Choosing moments to bound the energy of a C₁₀H₁₀ hydrocarbon with one triangle in the Hubbard model

The molecule is C₁₀H₁₀, with the SMILES C=CC(C=C)=C1C(=C)C1=C. Its 10 carbons, numbered in that order, have one π orbital each, and the 10 bonds are 1–2–3–4–5, 6–7–8, 9–10, 3–6, 6–9 and 7–9. The Hamiltonian is H = −t Σ hᵢⱼ + U Σ nᵢ↑nᵢ↓, where hᵢⱼ = Σσ (c†ᵢσ cⱼσ + h.c.) hops along a bond. Here t = 1 and U = 3, so energies are in units of t.

E₀ is the lowest energy of this finite lattice model with 10 π electrons. Which of 11 families of constraints raise a lower bound on it most?

Bounds are rounded outwards (lower ones down, upper ones up), and in the table of candidates, shares between 1.5% and 2% are rounded down. Unless stated otherwise, gaps and percentages come from the printed numbers.

The Hückel levels are −2.490, −1.709, −1, −0.618, −0.341, 0.278, 1, 1.207, 1.618 and 2.056, so 10 free electrons close a shell below a gap of 0.619, at a total of −12.32. With the interaction, the best determinant found, which breaks spin symmetry with |n↑ − n↓| up to 0.77, gives E₀ ≤ −5.50619, and a Lanczos vector of spin 0 over 63,504 determinants gives E₀ ≤ −6.71772. Their difference, 1.21153, serves as the correlation energy.

A ground state makes the matrix ⟨A†B⟩ positive semidefinite for A, B in any list of operators, and has ⟨A†(Σnᵢ − 10)⟩ = 0, so the least ⟨H⟩ under these conditions is a lower bound. The first list has 1, cᵢσ, nᵢ, nᵢ↑nᵢ↓, cᵢ↑cᵢ↓, the spins Sᵢ and their adjoints. Averaging over spin rotations and the four permutations of the atoms that preserve H leaves 155 unknown moments, and the bound is −12.28681. No state has the optimal moments found. They make atom 2 empty, single and double with probabilities p₀ = 0.000, p₁ = 1.000 and p₂ = 0.000, for which Cauchy–Schwarz limits √(⟨h₁₂⟩² + ⟨h₂₃⟩²) to √(8p₁)(√p₀ + √p₂) = 0.00, yet they have √(1.768² + 0.891²) = 1.98.

At atom 3 the equations of motion are
  [c₃↑, H] = −c₂↑ − c₄↑ − c₆↑ + 3n₃↓c₃↑,
  [n₃↓c₃↑, H] = 3n₃↓c₃↑ − (n₃↓c₂↑ − S⁻₃c₂↓ + c†₂↓c₃↑c₃↓) − (n₃↓c₄↑ − S⁻₃c₄↓ + c†₄↓c₃↑c₃↓) − (n₃↓c₆↑ − S⁻₃c₆↓ + c†₆↓c₃↑c₃↓).
They suggest some of these 11 candidates, each taken together with adjoints, spin-rotated images and i ↔ j:
- Hubbard operators: nᵢ↓cᵢ↑ on the 10 atoms
- bond hops: c†ᵢσ cⱼσ′ on the 10 bonds
- bond pairs: cᵢσ cⱼσ′ on the 10 bonds
- spin-dressed electrons: Sᶻᵢcⱼ↑ + S⁻ᵢcⱼ↓ on the 10 bonds
- charge-dressed electrons: nᵢcⱼ↑ on the 10 bonds
- pair-dressed holes: c†ⱼ↓cᵢ↑cᵢ↓ on the 10 bonds
- electron triples: cᵢ↑cᵢ↓cⱼ↑ on the 10 bonds
- exchange operators: Sᵢ·Sⱼ on the 10 bonds
- distant spin dressings: Sᶻᵢcₖ↑ + S⁻ᵢcₖ↓ on the 11 pairs i, k two bonds apart
- two-site density matrices: ρ ⪰ 0 on the 10 bonds
- three-site density matrices: ρ ⪰ 0 on the 12 connected triples

Each round tries every candidate left. The table gives the share of the remaining gap that it closes, and the best is kept. A row ends when its family is kept. We stop after six rounds. Figures for sets whose bounds aren't printed use unrounded values.

candidate | round 1 | round 2 | round 3 | round 4 | round 5 | round 6
Hubbard operators | 87% | 12% | 20% | 34%
bond hops | 88%
bond pairs | 56% | 16% | 8% | 15% | 7% | 7%
spin-dressed electrons | 0% | 19% | 43%
charge-dressed electrons | 66% | 0.2% | 0% | 4% | 10% | 12%
pair-dressed holes | 57% | 4% | 0.3% | 8% | 17% | 21%
electron triples | 0% | 3% | 6% | 6% | 1.8% | 1%
exchange operators | 0% | 1.7% | 5% | 3% | 1% | 0.3%
distant spin dressings | 0% | 0.4% | 0.4% | 13% | 33%
two-site density matrices | 46% | 11% | 0% | 0% | 0% | 0%
three-site density matrices | 79% | 33%

round | added | moments | largest block | seconds for the kept set | E₀ ≥ | gap/correlation energy
1 | bond hops | 331 | 23 | 0.3 | −7.41041 | 57%
2 | three-site density matrices | 719 | 23 | 1.0 | −7.18256 | 38%
3 | spin-dressed electrons | 800 | 23 | 1.1 | −6.98171 | 22%
4 | Hubbard operators | 862 | 23 | 1.4 | −6.89241 | 14%
5 | distant spin dressings | 1142 | 34 | 2.4 | −6.83429 | 9.6%
6 | pair-dressed holes | 1425 | 45 | 3.9 | −6.81035 | 7.6%

The spin-dressed electrons work together with the bond hops: they raise the bound by under 0.001 in round 1, but by 0.132 in round 2. Once the bond hops are in, the gain from Hubbard operators falls from 4.858 to 0.081. Leaving one family out of the final set multiplies its gap by 1.05 (bond hops), 1.25 (three-site density matrices), 2.1 (spin-dressed electrons), 2.2 (Hubbard operators), 1.57 (distant spin dressings) and 1.26 (pair-dressed holes).

Here are some uncertified moments of the optima found, beside the symmetry-averaged trial state's. Some spin correlations are left out.

moment | round 1 | round 2 | round 6 | trial state
⟨n₁⟩ | 1.002 | 1.001 | 1.002 | 1.003
⟨n₂⟩ | 1.000 | 0.999 | 1.001 | 1.002
⟨n₃⟩ | 1.021 | 1.016 | 1.011 | 1.013
⟨n₆⟩ | 0.957 | 0.953 | 0.962 | 0.972
⟨n₇⟩ | 0.977 | 0.980 | 0.984 | 0.982
⟨n₁↑n₁↓⟩ | 0.098 | 0.103 | 0.100 | 0.104
⟨n₂↑n₂↓⟩ | 0.117 | 0.133 | 0.129 | 0.131
⟨n₃↑n₃↓⟩ | 0.136 | 0.150 | 0.155 | 0.160
⟨n₆↑n₆↓⟩ | 0.106 | 0.108 | 0.126 | 0.136
⟨n₇↑n₇↓⟩ | 0.121 | 0.135 | 0.137 | 0.139
⟨h₁₂⟩ | 1.360 | 1.386 | 1.429 | 1.468
⟨h₂₃⟩ | 0.950 | 0.930 | 0.817 | 0.768
⟨h₃₆⟩ | 1.113 | 1.192 | 1.159 | 1.205
⟨h₆₇⟩ | 0.868 | 0.833 | 0.756 | 0.712
⟨h₇₈⟩ | 1.273 | 1.341 | 1.376 | 1.404
⟨S₁·S₂⟩ | – | −0.449 | −0.482 | −0.497
⟨S₂·S₃⟩ | – | −0.208 | −0.156 | −0.129
⟨S₃·S₆⟩ | – | −0.344 | −0.297 | −0.308
⟨S₆·S₇⟩ | – | −0.153 | −0.121 | −0.099

The mean occupations per one-electron orbital, each rounded on its own, are:

level | round 1 | round 2 | round 6 | trial state
−2.490 | 1.932 | 1.930 | 1.919 | 1.919
−1.709 | 1.869 | 1.892 | 1.879 | 1.877
−1.000 | 1.864 | 1.852 | 1.813 | 1.809
−0.618 | 1.752 | 1.797 | 1.774 | 1.764
−0.341 | 1.658 | 1.680 | 1.637 | 1.687
0.278 | 0.486 | 0.417 | 0.389 | 0.345
1.000 | 0.180 | 0.182 | 0.198 | 0.192
1.207 | 0.115 | 0.114 | 0.160 | 0.176
1.618 | 0.092 | 0.089 | 0.139 | 0.136
2.056 | 0.052 | 0.048 | 0.092 | 0.094

With the multipliers checked in interval arithmetic, the families kept give −6.81035 ≤ E₀ ≤ −6.71772. For other values of U, here is the bracket with the first list and Hubbard operators, and the share of it that one more family closes.

U | 1 | 2 | 4 | 8 | 16
E₀ ≤ | −10.030 | −8.175 | −5.600 | −3.195 | −1.662
E₀ ≥ | −10.185 | −8.622 | −6.493 | −4.207 | −2.370
bond hops | <0.1% | 8% | 16% | 17% | 13%
bond pairs | 0% | 0% | 0% | 0.3% | 2%
spin-dressed electrons | 59% | 60% | 62% | 67% | 72%
charge-dressed electrons | 30% | 26% | 23% | 21% | 18%
pair-dressed holes | 18% | 13% | 9% | 7% | 4%
electron triples | 0% | 0% | 0% | 0% | 0%
exchange operators | 0% | 0% | 0% | 0% | 0%
distant spin dressings | 39% | 34% | 27% | 18% | 9%
two-site density matrices | 0% | 0.1% | 0.2% | 0.2% | 1%
three-site density matrices | 16% | 24% | 32% | 41% | 46%